Closed walks for free fermions on an infinite decorated chain of five sites per cell

Each site has one fermion mode, and the number of particles is free. H is the sum of h over all shifts of the site numbers by multiples of 5. Enclose the ground-state energy per cell, e₀, for
  (a) h = (c₁†c₃ − c₂†c₄ − c₂†c₅ − c₂†c₇ − c₃†c₄ − c₃†c₉ − c₄†c₁₀ + c₅†c₇ + c₅†c₉ + h.c.) + c₁†c₁ + c₃†c₃ + c₅†c₅
  (b) h = (−2c₁†c₃ + c₂†c₄ − c₂†c₅ − c₂†c₇ − 2c₃†c₄ − c₃†c₉ − c₄†c₁₀ − 2c₅†c₇ − 2c₅†c₉ + h.c.) − c₁†c₁ − c₂†c₂ − c₃†c₃ + c₄†c₄ + c₅†c₅
  (c) h = (−c₁†c₃ − c₂†c₄ − c₂†c₅ − c₂†c₇ − c₃†c₄ + c₃†c₉ + c₄†c₁₀ − c₅†c₇ + c₅†c₉ + h.c.)

Bounds, including intermediate ones, are rounded outwards (lower ones down, upper ones up). Percentages come from the rounded numbers as printed.

(a) Let T be the one-particle matrix, with traces per cell. Filling its negative levels gives e₀ = (tr T − S)/2, with S = tr |T|. S is bounded through the traces of powers of T, which are sums over closed walks. Here tr T = 3. Applied to each site's unit vector, T, T² and T³ give the nonzero amplitudes (with × marking repeats)
  site 1: {1 ×2}, {−1 ×2, 2 ×2}, {−2 ×2, −1 ×2, 1 ×6, 4, 6}
  site 2: {−1 ×4, 1}, {−2, −1 ×4, 1 ×6, 2 ×2, 5}, {−10 ×3, −8, −2 ×3, −1 ×5, 1 ×6, 3 ×3, 4, 9}
  site 3: {−1 ×2, 1 ×2}, {−1 ×4, 1 ×6, 2, 4}, {−8 ×2, −2 ×2, −1 ×2, 1 ×6, 2 ×3, 6, 8}
  site 4: {−1 ×4, 1}, {−1 ×8, 1 ×4, 2, 5}, {−10, −8 ×3, −2 ×4, −1, 1 ×7, 2 ×2, 7}
  site 5: {−1 ×2, 1 ×3}, {−2, −1 ×8, 1 ×4, 2, 5}, {−10 ×2, −4 ×2, −2, −1 ×6, 1 ×5, 2 ×2, 3, 7, 9 ×2}
Their squared norms add up to tr T² = 2 + 5 + 4 + 5 + 5 = 21, tr T⁴ = 10 + 47 + 30 + 41 + 45 = 173 and tr T⁶ = 68 + 511 + 256 + 373 + 475 = 1683. By Hölder's inequality, √((tr T²)³/tr T⁴) ≤ S ≤ √(n tr T²) for n sites. That is √(21³/173) ≤ S ≤ √(5·21), or 7.3165 ≤ S ≤ 10.2470.

By the rows' sums of absolute values, every level has a size x between 0 and 5. Sum over the levels a polynomial that is nonnegative there, and whose only odd power is x:
  (x − 2)²(5 − x)(x + 9) = −x⁴ + 57x² − 196x + 180, so S ≤ (−173 + 57·21 + 180·5)/196 = 481/49 ≤ 9.8164
  (x² − 4x + 3)²(x² + 8x + 19) = x⁶ − 23x⁴ + 235x² − 384x + 171, so S ≤ (1683 − 23·173 + 235·21 + 171·5)/384 = 1747/192 ≤ 9.0990
  x(x − 3)²(5 − x)(11x² + 121x + 384) = −11x⁶ + 518x⁴ − 9531x² + 17280x, so S ≥ (11·1683 − 518·173 + 9531·21)/17280 ≥ 7.4681
Finally, e₀ = (3 − S)/2.

Hence −3.0495 ≤ e₀ ≤ −2.2340, a gap of 22% of the upper bound's depth below the spectrum's mean (at 3/2). A grid of wavevectors gives −2.806 (uncertified).

(b) Here tr T = −1. Applied to each site's unit vector, T, T² and T³ give the nonzero amplitudes
  site 1: {−2, −1}, {2, 4 ×2, 5}, {−24, −13, −8, −4 ×5, −2 ×2, 2, 4}
  site 2: {−2, −1 ×4, 1}, {−2, −1 ×2, 1 ×3, 2 ×3, 4 ×3, 9}, {−33, −17 ×3, −13, −10, −7 ×2, −6, −5 ×2, −4, −3, −2 ×4, −1 ×2, 1, 2, 3, 4 ×2, 20}
  site 3: {−2 ×2, −1 ×2}, {−2, −1, 1, 2 ×4, 4 ×2, 10}, {−34, −24, −20, −18, −7, −6 ×2, −4 ×4, −3, −2 ×5, 1, 3, 6, 8}
  site 4: {−2 ×2, −1 ×2, 1 ×2}, {−6, −2, −1, 1, 2 ×6, 4 ×2, 12}, {−41, −34, −22, −20, −11, −6 ×3, −4 ×4, −2 ×4, 1, 3, 4 ×3, 8 ×2, 20, 30}
  site 5: {−2 ×2, −1 ×2, 1}, {−6, −2, −1 ×2, 1, 2 ×8, 4, 11}, {−41, −33, −22, −17, −11, −10, −8, −7, −6 ×2, −4 ×4, −2 ×3, 1, 3, 6 ×3, 8, 25}
So tr T² = 5 + 9 + 10 + 12 + 11 = 47, tr T⁴ = 61 + 150 + 154 + 242 + 212 = 819 and tr T⁶ = 917 + 2898 + 2780 + 5516 + 4832 = 16943. By Hölder's inequality, √(47³/819) ≤ S ≤ √(5·47), or 11.2591 ≤ S ≤ 15.3298.

Now x ≤ 8:
  (x − 3)²(8 − x)(x + 14) = −x⁴ + 139x² − 726x + 1008, so S ≤ (−819 + 139·47 + 1008·5)/726 = 5377/363 ≤ 14.8127
  (x² − 6x + 7)²(x² + 12x + 43) = x⁶ − 51x⁴ + 1191x² − 3024x + 2107, so S ≤ (16943 − 51·819 + 1191·47 + 2107·5)/3024 ≤ 13.7851
  x(x − 4)²(8 − x)(x² + 16x + 72) = −x⁶ + 104x⁴ − 3712x² + 9216x, so S ≥ (16943 − 104·819 + 3712·47)/9216 ≥ 11.5268
Finally, e₀ = (−1 − S)/2.

Hence −7.3926 ≤ e₀ ≤ −6.2634, a gap of 20% of the upper bound's depth below the spectrum's mean (at −1/2). A grid of wavevectors gives −7.065.

(c) Here tr T = 0. Applied to each site's unit vector, T, T² and T³ give the nonzero amplitudes
  site 1: {−1}, {−1, 1 ×2}, {−3, −1 ×3, 1 ×5}
  site 2: {−1 ×5}, {−1 ×3, 1 ×7, 5}, {−8, −7 ×3, −6, −3, −2 ×3, −1 ×10, 1 ×5, 2}
  site 3: {−1 ×2, 1}, {−1 ×5, 1 ×3, 3}, {−7, −3, −2, −1 ×4, 1 ×6, 2, 7}
  site 4: {−1 ×2, 1 ×3}, {−1 ×5, 1 ×5, 5}, {−7 ×2, −2, −1 ×5, 1 ×9, 2 ×3, 7 ×3}
  site 5: {−1 ×2, 1 ×2}, {−1 ×2, 1 ×10, 4}, {−8, −6, −3, −2 ×2, −1 ×6, 1 ×5, 7 ×2}
So tr T² = 1 + 5 + 3 + 5 + 4 = 18, tr T⁴ = 3 + 35 + 17 + 35 + 28 = 118 and tr T⁶ = 17 + 287 + 125 + 275 + 226 = 930. By Hölder's inequality, √(18³/118) ≤ S ≤ √(5·18), or 7.0302 ≤ S ≤ 9.4869.

Now x ≤ 5:
  (x − 2)²(5 − x)(x + 9) = −x⁴ + 57x² − 196x + 180, so S ≤ (−118 + 57·18 + 180·5)/196 = 452/49 ≤ 9.2245
  (x² − 4x + 3)²(x² + 8x + 19) = x⁶ − 23x⁴ + 235x² − 384x + 171, so S ≤ (930 − 23·118 + 235·18 + 171·5)/384 = 3301/384 ≤ 8.5964
  x(2x − 5)²(5 − x)(8x² + 80x + 225) = −32x⁶ + 1300x⁴ − 18125x² + 28125x, so S ≥ (32·930 − 1300·118 + 18125·18)/28125 ≥ 7.2039
Finally, e₀ = −S/2.

Hence −4.2982 ≤ e₀ ≤ −3.6019, a gap of 19% of the upper bound's depth below the spectrum's mean (at 0). A grid of wavevectors gives −4.145.